Squares of differential operators for a position-dependent mass

(a) On the line, with p = −i d/dx, let H = (1/2)px²p + p² + 2x⁴ − 3x². Enclose E₀, the infimum of ⟨H⟩.
(b) As in (a), with H = (1/2)px²p + p² + 2x⁴ − 6x².

Bounds are rounded outwards (lower ones down, upper ones up). Gaps and percentages come from the rounded numbers as printed.

(a) H is real, so take ψ real. Products are reduced by parts: ∫fψψ′ = −½∫f′ψ².

The squares
  2‖x²ψ − (13/16)ψ‖² = ⟨2x⁴ − (13/4)x² + 169/128⟩
  (1/2)‖xψ′‖² = ⟨(1/2)px²p⟩
  ‖ψ′ + (1/2)xψ‖² = ⟨p² + (1/4)x² − 1/2⟩
add up to ⟨H + 105/128⟩, so E₀ ≥ −105/128 > −0.821.

Mixing xψ′ into the squares does better:
  2‖x²ψ + (1/2)xψ′ − (1/4)ψ‖² = ⟨(1/2)px²p + 2x⁴ − 4x² + 3/8⟩
  ‖ψ′ + xψ‖² = ⟨p² + x² − 1⟩
These add up to ⟨H − 5/8⟩, so E₀ ≥ 5/8 = 0.625.

The state e^(−2x²/3) has ⟨px²p⟩ = 3/4, ⟨p²⟩ = 2/3, ⟨x⁴⟩ = 27/64 and ⟨x²⟩ = 3/8, so E₀ ≤ 3/8 + 2/3 + 27/32 − 9/8 = 73/96 < 0.761.

The state (1 + x²/2)e^(−x²) has ⟨px²p⟩ = 273/332, ⟨p²⟩ = 55/83, ⟨x⁴⟩ = 537/1328 and ⟨x²⟩ = 127/332, so E₀ ≤ 273/664 + 55/83 + 537/664 − 381/332 = 61/83 < 0.735.

So 0.625 ≤ E₀ ≤ 0.735, a gap of 6.9% of the height above the least value of H's Weyl symbol (1.60). Numerically (uncertified) E₀ ≈ 0.7251. On the same scale the lower bounds −0.821 and 0.625 miss it by 97% and 6.3%, and the upper bounds 0.761 and 0.735 by 2.2% and 0.62%.

(b) The squares
  2‖x²ψ − (25/16)ψ‖² = ⟨2x⁴ − (25/4)x² + 625/128⟩
  (1/2)‖xψ′‖² = ⟨(1/2)px²p⟩
  ‖ψ′ + (1/2)xψ‖² = ⟨p² + (1/4)x² − 1/2⟩
add up to ⟨H + 561/128⟩, so E₀ ≥ −561/128 > −4.39.

Mixing xψ′ into the squares does better:
  2‖x²ψ + (1/2)xψ′ − (4/5)ψ‖² = ⟨(1/2)px²p + 2x⁴ − (31/5)x² + 52/25⟩
  ‖ψ′ + (2/5)xψ‖² = ⟨p² + (4/25)x² − 2/5⟩
  (1/25)‖xψ‖² = ⟨(1/25)x²⟩
These add up to ⟨H + 42/25⟩, so E₀ ≥ −42/25 = −1.68.

The state e^(−x²/2) has ⟨px²p⟩ = 3/4, ⟨p²⟩ = 1/2, ⟨x⁴⟩ = 3/4 and ⟨x²⟩ = 1/2, so E₀ ≤ 3/8 + 1/2 + 3/2 − 3 = −5/8 < −0.62.

The state (1 + 4x²/3)e^(−5x²/6) has ⟨px²p⟩ = 89/76, ⟨p²⟩ = 55/114, ⟨x⁴⟩ = 477/380 and ⟨x²⟩ = 29/38, so E₀ ≤ 89/152 + 55/114 + 477/190 − 87/19 = −2281/2280 < −1.00.

So −1.68 ≤ E₀ ≤ −1.00, a gap of 21% of the height above the least value of H's Weyl symbol (3.24). Numerically (uncertified) E₀ ≈ −1.009. On the same scale the lower bounds −4.39 and −1.68 miss it by 104% and 21%, and the upper bounds −0.62 and −1.00 by 12% and 0.28%.